Band minimum with Raman-type spin–orbit coupling, in a rectangular lattice with plane group pm

A spin-½ particle in the infinite plane has H = p² + 0.6 p₁σy + 0.2 σz + V, where p₁ and p₂ are the components of −i∇ along ∇x and across it (on the side of ∇y), and

V = −0.2 C₁ + 0.2 C₂ + 0.2 C₃
C₁ = sin y
C₂ = cos x
C₃ = cos x cos y

The coordinates are the phases bᵢ·r of the cell's reciprocal basis, so ∇² = ∂x² + 0.5∂y², with energies in units of ħ²b₁²/2m. Reciprocal vectors G = (h, j) have integer entries, and |G|² = h² + 0.5j². Bound its least energy E₁ over all Bloch vectors. Γ is the point k = 0.

Bounds are rounded outwards (lower ones down, upper ones up), and squared distances are rounded up. Percentages come from the printed numbers.

Term by term V ≥ −(0.2×1 + 0.2×1 + 0.2×1) = −0.6, and subdividing the cell proves V ≥ v = −0.483. First bound E₀, the least energy of p² + V, whose eigenfunction is positive and so fully symmetric.

function | t = p² | mean square
f₁ = 1 | 0 | 1
f₂ = sin y | 0.5 | 1/2
f₃ = cos x | 1 | 1/2
f₄ = cos x cos y | 1.5 | 1/4
f₅ = cos x sin y | 1.5 | 1/4
f₆ = cos 2y | 2 | 1/2
f₇ = cos x sin 2y | 3 | 1/4

C₁f₁ = f₂
C₂f₁ = f₃
C₃f₁ = f₄
Vf₁ = −0.2 f₂ + 0.2 f₃ + 0.2 f₄
C₁f₂ = (1/2) f₁ − (1/2) f₆
C₂f₂ = f₅
C₃f₂ = (1/2) f₇
Vf₂ = −0.1 f₁ + 0.2 f₅ + 0.1 f₆ + 0.1 f₇

Orthogonal to f₁ and f₂, p² + V ≥ t + v ≥ 0.5 − 0.483 = 0.017. So E = −0.079 is a lower bound if the Schur complement of p² + V − E on f₁ and f₂ is nonnegative. Each other function lowers that by at most the product of its couplings over t + v − E, which leaves [[a, b], [b, c]], with
a = 0.079 − 0.02/0.596 − 0.01/1.096 ≥ 0.0363
c = 0.2895 − 0.01/1.096 − 0.005/1.596 − 0.0025/2.596 ≥ 0.2762
b = −0.1
As a > 0 and ac ≥ b², E₀ ≥ −0.079. From above, f₁ + u f₂ has energy (−0.2 u + 0.25 u²)/(1 + 0.5 u²), and u = 0.37 gives E₀ ≤ −0.037. More functions give −0.0642 ≤ E₀ ≤ −0.0641.

Without V the least energy is min [p² − √(0.36 p² + 0.04)] = −0.2, so E₁ ≥ −0.683. Multiplying the minimizing spinor plane wave by that eigenfunction gives E₁ ≤ E₀ − 0.2 ≤ −0.264. Completing squares, H = (p₁ + 0.3σy)² + p₂² − 0.09 + 0.2σz + V. A gauge field, even a matrix one, can't bring the kinetic energy below that of the spinor's modulus, so this diamagnetic inequality gives E₁ ≥ E₀ − 0.09 − 0.2 ≥ −0.355. Or give a share s of p² to the spin terms and the rest to V, and add the two parts' least energies. These rows include the best of s = 0.1, 0.2, …, 0.9:

s | spin part ≥ | lattice part ≥ | E₁ ≥
0.3 | −0.334 | −0.089 | −0.423
0.5 | −0.236 | −0.118 | −0.354
0.7 | −0.207 | −0.171 | −0.378

V's symmetries, with the spin turned to match and time reversed for each reflection, leave 1/2 of the zone, a quadrilateral with corners X = (1/2, 0), X′ = (−1/2, 0), S = (1/2, 1/2) and S′ = (−1/2, 1/2). Keep 86 spinor waves, and use H ≥ p² − 0.6 |p| − 0.683 on the rest, with |p| ≥ |G| − max |k|, in a Schur complement at energy 0.4, to get a lower matrix. Cut the domain into cells, and let μ be the lower matrix's least eigenvalue at k, which is at most the lowest band there. For any point c, μ − |k − c|² is concave in k, so its least value at the corners bounds the whole cell. With rounded entries, eight triangles give E₁ ≥ −0.317:

corners | μ there | c | squared distance to c | least difference
(0, 0), X′, (−1/4, 1/8) | −0.272, −0.228, −0.256 | (−0.21, 0) | 0.045, 0.085, 0.010 | −0.317
(0, 0), (−1/4, 1/8), (0, 1/4) | −0.272, −0.256, −0.251 | (−0.1, 0.05) | 0.012, 0.026, 0.030 | −0.284
(0, 1/4), X′, S′ | −0.251, −0.228, −0.179 | (−0.23, 0.15) | 0.058, 0.085, 0.135 | −0.314
(0, 1/4), (0, 1/2), S′ | −0.251, −0.220, −0.179 | (−0.19, 0.34) | 0.041, 0.049, 0.109 | −0.292
(0, 1/4), S, (0, 1/2) | −0.251, −0.179, −0.220 | (0.19, 0.34) | 0.041, 0.109, 0.049 | −0.292
(1/4, 1/8), (0, 0), (0, 1/4) | −0.256, −0.272, −0.251 | (0.1, 0.05) | 0.026, 0.012, 0.030 | −0.284
X, (0, 0), (1/4, 1/8) | −0.228, −0.272, −0.256 | (0.21, 0) | 0.085, 0.045, 0.010 | −0.317
X, S, (0, 1/4) | −0.228, −0.179, −0.251 | (0.23, 0.15) | 0.085, 0.135, 0.058 | −0.314

Ritz's value at Γ gives E₁ ≤ −0.271673. The slack is the distance to the best upper bound, as a share of E₀ − E₁ ≈ 0.208. Now bisect the worst cell repeatedly, each half keeping its parent's bound if that is better. Here the corner values and distances aren't rounded.

method | E₁ ≥ | slack | time
diamagnetic | −0.355 | 40% | –
sharing, s = 0.5 | −0.354 | 40% | –
two triangles | −0.490 | 105% | 18 ms
eight triangles | −0.315 | 21% | 0.1 s
30 triangles | −0.27255 | 0.42% | 0.4 s
120 triangles | −0.271675 | 0.00096% | 1.4 s

So −0.271675 ≤ E₁ ≤ −0.271673. The spin terms gain between 1.03 and 1.04 times what they do without V. At other couplings:

spin–orbit terms times | E₀ − E₁ | without V | a near-best k
0.5 | [0.201, 0.202] | 0.200 | (0, 0)
1 | [0.207, 0.208] | 0.200 | (0, 0)
1.5 | [0.281, 0.282] | 0.252 | (0.50, 0)